Exactly solvable pieces for the mixed-spin (1, 1/2) Heisenberg model on a planar tiling (4.7²; 7³), J = (1, 1/3, 1)

Spins 1 (A sites) and 1/2 (B sites) sit on an infinite planar tiling with the polygons (4.7²; 7³) around its vertices. Its 2D cell has twelve sites (A1 to A8, B1 to B4), and B2(0,−1) is B2 shifted by (0,−1) cells. Each cell's 18 bonds form three symmetry classes:
class 1, J₁ = 1: A1–B1, A2–B3, A3–B4, A4–B2(0,−1), A5–B2, A6–B4, A7–B1(1,0), A8–B3(1,1) (making three-site paths)
class 2, J₂ = 1/3: A1–A2, A1–A3, A2–A4, A3–A4, A5–A6, A5–A8, A6–A7, A7–A8 (making squares)
class 3, J₃ = 1: B1–B2, B3–B4(−1,0) (making dimers)
H = Σ J Sᵢ·Sⱼ counts each bond once, with ħ = 1. Bound the ground-state energy per site, e.

Decimal bounds are rounded outwards (lower ones down, upper ones up). Gaps and percentages come from the printed numbers.

Let cₖ be the mean of ⟨S·S⟩ over class k. The classes have 2/3, 2/3 and 1/6 bonds per site, so e = (2/3)c₁ + (2/9)c₂ + (1/6)c₃. An operator inequality on a small piece, averaged over its symmetry copies, constrains c₁, c₂ and c₃ in any state. Minimizing e under such constraints gives a lower bound. A piece's sites are numbered as listed, and a sum of spins shares its letter with its quantum number.

Single bonds allow −1 ≤ c₁ ≤ 1/2 for spins 1/2 and 1, −2 ≤ c₂ ≤ 1 for spins 1 and 1 and −3/4 ≤ c₃ ≤ 1/4 for spins 1/2 and 1/2, so e ≥ −89/72, with the optimum c = (−1, −2, −3/4).

Stars.
(a) On the two-arm star {B1, A1, A7(−1,0)}, K = S₂+S₃ and T = S₁+K give S₁·K = (1/2)T(T+1) − (1/2)K(K+1) − 3/8, with minimum −3/2 at (K, T) = (2, 3/2) (next −1 at (1, 1/2), then 0 at (0, 1/2)). Its two bonds of class 1 give 2c₁ ≥ −3/2, which the last optimum's −2 violates.
(b) On the three-arm star {A1, B1, A2, A3}, K = S₂+S₃+S₄ and T = S₁+K give S₁·K = (1/2)T(T+1) − (1/2)K(K+1) − 1, with minimum −7/2 at (K, T) = (5/2, 3/2) (next −5/2 at (3/2, 1/2)). Its bonds 1–2 (class 1) and 1–3, 1–4 (class 2) give c₁ + 2c₂ ≥ −7/2, which the last optimum's −5 violates.
(c) On the three-arm star {B1, B2, A1, A7(−1,0)}, K = S₂+S₃+S₄ and T = S₁+K give S₁·K = (1/2)T(T+1) − (1/2)K(K+1) − 3/8, with minimum −7/4 at (K, T) = (5/2, 2) (next −5/4 at (3/2, 1), then −3/4 at (1/2, 0)). Its bonds 1–3, 1–4 (class 1) and 1–2 (class 3) give 2c₁ + c₃ ≥ −7/4, which the last optimum's −11/4 violates.
By (a), (b) and (c), e = (1/9)(2c₁) + (1/9)(c₁ + 2c₂) + (1/6)(2c₁ + c₃) ≥ −1/6 − 7/18 − 7/24 = −61/72, now at c = (−3/4, −11/8, −1/4).

Complete multipartite pieces.
(d) On the square {A1, A4, A2, A3} (opposite corners first), K = S₁+S₂, L = S₃+S₄ and T = K+L give K·L = (1/2)T(T+1) − (1/2)L(L+1) − (1/2)K(K+1), with minimum −6 at (K, L, T) = (2, 2, 0) (next −5 at (2, 2, 1)). Its four bonds of class 2 give 4c₂ ≥ −6, which the last optimum's −11/2 satisfies.
They gain nothing, as c = (−3/4, −11/8, −1/4) still satisfies the one inequality kept for these pieces.

Trial states give upper bounds.
Point the spins in a plane, with A1 at 0°, A2 at 160°, A3 at 160°, A4 at 320°, A5 at 290°, A6 at 130°, A7 at 290°, A8 at 90°, B1 at 210°, B2 at 110°, B3 at 340°, B4 at 340°, and turn them by 260° and 0° per cell along the two axes. Then c₁ = (1/4)cos 150° + (1/4)cos 180°, c₂ = cos 160° and c₃ = (1/4)cos 100°, so e ≤ −0.5270.
Put A2, A3, A6, A8, B1 and B2 down and A1, A4, A5, A7, B3 and B4 up in every cell. Then 8 of 8, 8 of 8 and 0 of 2 bonds are antiparallel, so c = (−1/2, −1, 1/4) and e ≤ −37/72 < −0.5138.
On each antiparallel bond of class 1, with i up and j down, now apply exp(−2iθ SˣᵢSʸⱼ), and write s = sin θ, u = cos θ. These gates commute, and a partner of spin S shortens a site's mean spin by u^(2S). Summing 2S over a site's partners gives m = 1 (A1, A2, A3, A4, A5, A6, A7, A8) and 4 (B1, B2, B3, B4). With g = uᵐ⁻¹, a gated bond's ⟨S·S⟩ is multiplied by gᵢgⱼ + s(gᵢ + gⱼ), and any other's by u^(2S) for each partner that its ends don't share:
  c₁ = −(1/2)u³ − (1/2)s − (1/2)su³
  c₂ = −u²
  c₃ = (1/4)u⁸
At s = 0.39, c ≈ (−0.7376, −0.8479, 0.1292) and e ≤ −0.6586.
Or isolate the bonds {B1, A1}, {B3, A2}, {B4, A3} and {B2(0,−1), A4} and the square {A5, A7, A6, A8}, repeated in every cell. Rotation-averaged ground states make all other bonds vanish. On {A5, A7, A6, A8}, K = S₁+S₂, L = S₃+S₄ and T = K+L give (1/3)K·L = (1/6)T(T+1) − (1/6)L(L+1) − (1/6)K(K+1), with minimum −2 at (K, L, T) = (2, 2, 0). So e ≤ (−4 × 1 − 2)/12 = −1/2 = −0.5.

Each row keeps the pieces above it, except in the last column. Gaps run from the exact fractions above to the −0.6586 of the gated state, relative to its magnitude.
pieces added | inequalities kept for these pieces (the strongest for each left side) | e ≥ | gap | e ≥ from these and single bonds
single bonds | 6 | −1.2362 | 88% | −1.2362
stars | 6 | −0.8473 | 29% | −0.8473
complete multipartite pieces | 1 | −0.8473 | 29% | −1.1250
The last column also rests on:
  for complete multipartite pieces, e = (2/3)c₁ + (1/6)c₃ + (1/18)(4c₂) ≥ −2/3 − 1/8 − 1/3 = −9/8
Of the inequalities kept in all rows together, three aren't printed above, as no bound in the table needs them.

So −0.8473 ≤ e ≤ −0.6586. The gated state leaves slack 0.0248 in (a), 1.0666 in (b) and 0.4040 in (c). Multiplied by 1/9, 1/9 and 1/6, that is 1%, 63% and 36% of the gap of 0.1887. With e ≤ −0.6586, the inequalities above force −0.750 ≤ c₁ ≤ −0.300; −1.500 ≤ c₂ ≤ −0.526.

Varying J₂ alone needs no new inequality. The bound is then a broken line:
J₂ | optimal c | e ≥
0 to 1 | (−3/4, −11/8, −1/4) | −13/24 − (11/12)J₂
1 to 2 | (−1/2, −3/2, −3/4) | −11/24 − J₂